Error bounds on the C2–O3 π bond order in biuret

Biuret, C₂H₅N₃O₂, has the SMILES NC(=O)NC(N)=O, whose order numbers its heavy atoms. It is held planar, with these (y, z) in Å: N1 (−0.80, 2.09), C2 (0.04, 1.01), O3 (1.26, 1.13), N4 (−0.62, −0.22), C5 (−0.07, −1.52), N6 (1.28, −1.58), O7 (−0.83, −2.48), H on N1 (−1.80, 2.04), H on N1 (−0.36, 3.00), H on N6 (1.71, −2.49), H on N6 (1.83, −0.72). The other hydrogens lie on the outer bisectors, with N–H = 1.01 Å. Ĥ is the Coulomb Hamiltonian of 10 π electrons (44 more are frozen) in 7 orbitals: π₁² π₂² π₃² π₄² π₅² of Hartree–Fock (RHF) in cc-pVDZ, and the 2 virtual π combinations closest to the STO-3G space. Its rounded integrals define a finite-basis problem, not the continuum one. Energies are in mEh, with totals counted from E(RHF) = −391.821 Eh. The Fock levels are π₁ −641, π₂ −571 (24% on C5), π₃ −439 (54% on N1), π₄ −432 (57% on N4), π₅ −405 (49% on N6), π₆ 252 (40% on C2) and π₇ 343 (38% on C5). Percentages are uncertified weights of orbitals on atoms and, below, of vectors in excitations i → a of the RHF determinant (only the largest are listed).

ψ is the lowest of 196 ¹A′ states (in Cs), and A is the C2–O3 π bond order, ½(u†v + v†u) summed over spin, for their atomic p_x orbitals u and v. Operators are projected on these states. Atomic orbitals are the valence STO-3G functions, projected on the active orbitals and Löwdin-orthogonalized. Enclose ⟨A⟩ in ψ from the means E, a and standard deviations σ, Δ of Ĥ, A in trial states φ: the normalized Møller–Plesset wavefunctions through a given order. A sharp floor under the second level may be used. Bounds are rounded outwards. Widths are taken from the printed bounds; other table entries, intermediate steps and diagnostics use unrounded values.

As an exception, ratios quoted in the text come from the printed numbers. Bounds on sin θ are rounded up, and the worst-case cos θ down.

The one-electron matrix of A has the rounded eigenvalues −0.5, 0 (×5), 0.5. Filling the unrounded ones from either end with 5 pairs gives A₋ = −1 ≤ A ≤ A₊ = 1. Shell by shell, RHF gives 2×0.1874 (π₁) + 2×0.1289 (π₂) + 2×0.0432 (π₃) + 2×0.0006 (π₄) + 2×0.0029 (π₅) ≈ 0.726. The determinant's Δ² = 2×0.193² (π₃ → π₆) + 2×0.145² (π₃ → π₇) + 2×0.0763² (π₄ → π₆) + 2×0.0570² (π₄ → π₇) + 2×0.0511² (π₂ → π₆) + 2×0.0508² (π₅ → π₆) + … ≈ 0.392², and its σ² = 197² is 16% π₁ π₂ → π₆ π₇, 7.9% π₅² → π₆ π₇ and 7.1% π₂² → π₆². The second ¹A′ level (80% π₄ → π₆), rounded down, is β = 364. A verified Cholesky factorization of Ĥ − β plus a rank-one term proves that only ψ lies below it (this step needs the whole matrix, and is not timed below).

Write ψ = φ cos θ + χ sin θ, with χ ⊥ φ. Any admixture of levels above β adds to the spread of φ's energy, so (Temple, Eckart) tan θ ≤ σ/(β − E), which for order 1 is 60.62/(364 + 30.1): at worst, sin θ = 0.1521 and cos θ = 0.9883. If B ⪰ 0 has mean b in φ, Cauchy–Schwarz gives ⟨B⟩ ≥ ⟨ψ|B|φ⟩²/b ≥ (b cos θ − Δ sin θ)²/b for a positive bracket (Weinhold). Here a = 0.716 and Δ = 0.3841. For B = A + 1 the bracket is 1.716×0.9883 − 0.3841×0.1521 = 1.638, so ⟨A⟩ ≥ −1 + 1.638²/1.716 ≈ 0.56. For B = 1 − A the bracket is 0.284×0.9883 − 0.3841×0.1521 = 0.222, so ⟨A⟩ ≤ 1 − 0.222²/0.284 ≈ 0.83.

The same steps for each trial state, with the milliseconds taken to find it, give:
φ | dimension | ms | E | σ | a | Δ | sin θ ≤ | lower | upper
RHF | 1 | <0.1 | 0.0 | 197 | 0.726 | 0.392 | 0.477 | 0.02 | 0.99
order 1 | 66 | 0.1 | −30.1 | 60.6 | 0.716 | 0.384 | 0.153 | 0.56 | 0.83
order 2 | 196 | 0.2 | −33.5 | 25.1 | 0.718 | 0.383 | 0.0630 | 0.66 | 0.77
order 3 | 196 | 0.3 | −34.1 | 11.4 | 0.721 | 0.382 | 0.0287 | 0.697 | 0.743
order 4 | 196 | 0.3 | −34.3 | 5.39 | 0.722 | 0.382 | 0.0136 | 0.711 | 0.733
order 6 | 196 | 0.5 | −34.3 | 1.25 | 0.7235 | 0.382 | 0.00314 | 0.7210 | 0.7259
order 8 | 196 | 0.6 | −34.3 | 0.286 | 0.7237 | 0.382 | 0.000719 | 0.7231 | 0.7243

The RHF value, 0.72585, is first excluded by order 8, and that proves that correlation in this space lowers ⟨A⟩ by 0.0015 to 0.0028. The width at order 8 is 59% of 0.00205, the distance from RHF's 0.72585 to the uncertified true 0.72380.

Diagonalization (uncertified) gives E₀ = −34.29 and ⟨A⟩ = 0.72380, and locates the slack. For some of the trial states, the table compares the bound on sin θ that an exact E₀ would allow with the true value, and then shows what the error χ is made of and how much it changes ⟨A⟩:
φ | E − E₀ | Eckart's √((E − E₀)/(β − E₀)) | true sin θ | χ | cosine of χ and (A − a)φ | linear term, sin 2θ ⟨χ, Aφ⟩ | ⟨A⟩ − a
order 1 | 4.2 | 0.11 | 0.077 | 48% doubles | 0.20 | 0.012 | 0.0074
order 2 | 0.80 | 0.045 | 0.036 | 57% singles | 0.23 | 0.0063 | 0.0054
order 3 | 0.16 | 0.021 | 0.016 | 57% singles | 0.24 | 0.0031 | 0.0029
order 4 | 0.035 | 0.0095 | 0.0076 | 54% singles | 0.26 | 0.0015 | 0.0014
order 6 | 0.0017 | 0.0021 | 0.0016 | 47% singles | 0.27 | 0.00033 | 0.00033

At order 2, the bound on sin θ is 1.8 times the truth: it allows for an error only 398 above E₀, while the root-mean-square excitation is 703.

With order 8's sin θ ≤ 0.000719, the same quantity at some other places is bounded too:
place | range | RHF | a | Δ | lower | upper
N1–C2 | [−1, 1] | 0.4801 | 0.4651 | 0.468 | 0.4644 | 0.4659
C2–N4 | [−1, 1] | 0.4172 | 0.4089 | 0.486 | 0.4082 | 0.4097
N4–C5 | [−1, 1] | 0.3601 | 0.3504 | 0.498 | 0.3496 | 0.3512
C5–N6 | [−1, 1] | 0.5182 | 0.5040 | 0.451 | 0.5033 | 0.5047
C5–O7 | [−1, 1] | 0.736 | 0.7316 | 0.377 | 0.7310 | 0.7321

This proves the order N4–C5 < C2–N4 < N1–C2 < C5–N6 < C2–O3 < C5–O7.

Varying N4–C5 (moving its two sides rigidly), with new orbitals, order 8 gives:
N4–C5 | β − E | σ | sin θ ≤ | range | a | Δ | lower | upper
1.20 Å | 392 | 0.238 | 0.000607 | [−1, 1] | 0.73232 | 0.380 | 0.73185 | 0.73279
1.41 Å | 398 | 0.286 | 0.000719 | [−1, 1] | 0.7237 | 0.382 | 0.7231 | 0.7243
1.60 Å | 401 | 0.315 | 0.000786 | [−1, 1] | 0.7181 | 0.383 | 0.7175 | 0.7188
1.70 Å | 401 | 0.323 | 0.000806 | [−1, 1] | 0.7157 | 0.384 | 0.7150 | 0.7163

So ⟨A⟩ falls at each step from 1.20 Å to 1.70 Å.